Bounds from concavity in the Hubbard model on a chain with four-rings and five sites per cell at n = 3/10

Spin-½ electrons move on an infinite one-dimensional lattice with sites A, B, C, D and E in each cell. Each cell's bonds, with the far end's cell offset in brackets, are of three types:
  α: A–E
  β: B–C, C–D, B–C(1), C–D(1)
  γ: B–E, E–D(1)
Coordination numbers are 1 for A, 3 for B, D and E, and 4 for C.

  H = −Σ_bonds t T_ij + Σ_sites U d_i,

with T_ij = Σ_σ (c†_iσ c_jσ + h.c.), n_i = n_i↑ + n_i↓ and d_i = n_i↑ n_i↓. Here t = 1 and U = 4. There are n = 3/10 electrons per site, or 3/2 per cell, and e is the ground-state energy per site. What do energy bounds at other values of U prove about w = ⟨∂H/∂U⟩ per site, in any ground state at U = 4?

Bounds on e and w are rounded outwards (lower ones down, upper ones up). Gaps come from the printed numbers.

Here w = 0.2⟨d_i on A⟩ + 0.4⟨d_i on B and D⟩ + 0.2⟨d_i on C⟩ + 0.2⟨d_i on E⟩, averaged over equivalent terms. The ground state at U = 4 is a trial state at any other U, so e(U) ≤ e(4) + (U − 4)w. A lower bound at a larger U therefore limits w from below, and one at a smaller U from above.

Lower bounds come from Anderson's argument. In a symmetry-averaged state equivalent terms have equal means, so one cell of H − μ Σ n_i has the same mean as any cluster operator h with the same total coefficient for each type of term. That mean is at least the lowest level of h over all particle numbers. The equivalent sites are B ~ D. The coefficients are optimized on the sites A0 B0 C0 E0, and then on A0 B0 C0 E0 B1 C1 D1 D2, there with T_ij and S_i·S_j allowed on further pairs (S_i the spin at i), in 6 s a point. Sites are named by position, so B1 is site B of cell 1. Upper bounds are from matrix-product states of bond dimension up to 56. The gap between the two is given relative to the energy that the upper bound gains over uncorrelated sites, filled at random so as to minimize just the on-site terms. These have energy 0.

At U = 4, with sites numbered from 1 as listed, the coefficients on four sites, at μ = −2.13, round to
  h = −T_14 − 4 T_23 − 2 T_24 + 4 d_1 + 8 d_2 + 4 d_3 + 4 d_4 + 2.13 n_1 + 4.26 n_2 + 2.13 n_3 + 2.13 n_4.
With 0, 1, 2, … electrons the lowest levels are about 0.00, −1.439, −1.439, 0.38, 3.18, 8.98, 15.82, 26.68, 41.30. The proved minimum gives e ≥ [−1.4392 − 2.13 × 1.5]/5 ≥ −0.927.

At U = 8, the coefficients on four sites, at μ = −1.64, round to
  h = −T_14 − 4 T_23 − 2 T_24 + 8 d_1 + 16 d_2 + 8 d_3 + 8 d_4 + 1.64 n_1 + 3.28 n_2 + 1.64 n_3 + 1.64 n_4.
The levels are about 0.00, −2.120, −2.116, −0.39, 2.88, 11.73, 21.99, 35.36, 56.40. The proved minimum gives e ≥ [−2.1201 − 1.64 × 1.5]/5 ≥ −0.917. A separate certificate, not shown, has less rounded coefficients, and its own minimum over all particle numbers gives −0.916.

The table's other lower bounds, including all those on 8 sites, come from separate certificates that are not shown. Unless stated otherwise, what follows uses the better lower bound in each row.
U | lower bound, 4 sites | lower bound, 8 sites | upper bound | gap
0 | −0.960 | −0.863 | – | –
1 | −0.948 | −0.839 | – | –
2 | −0.939 | −0.820 | −0.772 | 6.2%
3 | −0.932 | −0.805 | – | –
4 | −0.927 | −0.793 | −0.746 | 6.3%
6 | −0.921 | −0.775 | – | –
8 | −0.916 | −0.763 | −0.718 | 6.3%
12 | −0.912 | −0.747 | – | –
16 | −0.910 | −0.737 | – | –

The chords from U = 4 are:
  to 0: w ≤ (−0.746 + 0.863)/4 ≤ 0.030
  to 1: w ≤ (−0.746 + 0.839)/3 ≤ 0.031
  to 2: w ≤ (−0.746 + 0.820)/2 ≤ 0.037
  to 3: w ≤ (−0.746 + 0.805) ≤ 0.059
  to 6: w ≥ (−0.775 + 0.746)/2 ≥ −0.015
  to 8: w ≥ (−0.763 + 0.746)/4 ≥ −0.005
  to 12: w ≥ (−0.747 + 0.746)/8 ≥ −0.001
  to 16: w ≥ (−0.737 + 0.746)/12 ≥ 0.000
So 0.000 ≤ w ≤ 0.030, from U = 16 and 0. The trial state has 0.010 (uncertified). With four sites the range is −0.014 to 0.054. The short chord to 6 is not the best, and over so small a step the gap 0.047 amounts to 0.024 in w. The lower limit adds nothing to the obvious w ≥ 0.

At U = 2 the best chords go to 12 and 0: w ≥ (−0.747 + 0.772)/10 ≥ 0.002 and w ≤ (−0.772 + 0.863)/2 ≤ 0.046, against 0.016 in the trial state.
At U = 8 the best chords go to 16 and 2: w ≥ (−0.737 + 0.718)/8 ≥ −0.003 and w ≤ (−0.718 + 0.820)/6 ≤ 0.017, against 0.005 in the trial state.
These two ranges overlap, so they do not prove that w changes at all. Concavity also fills in the table: e(5) is at least the average of −0.793 and −0.775, so at least −0.784, and at most −0.746 + 1 × (0.030) ≤ −0.716.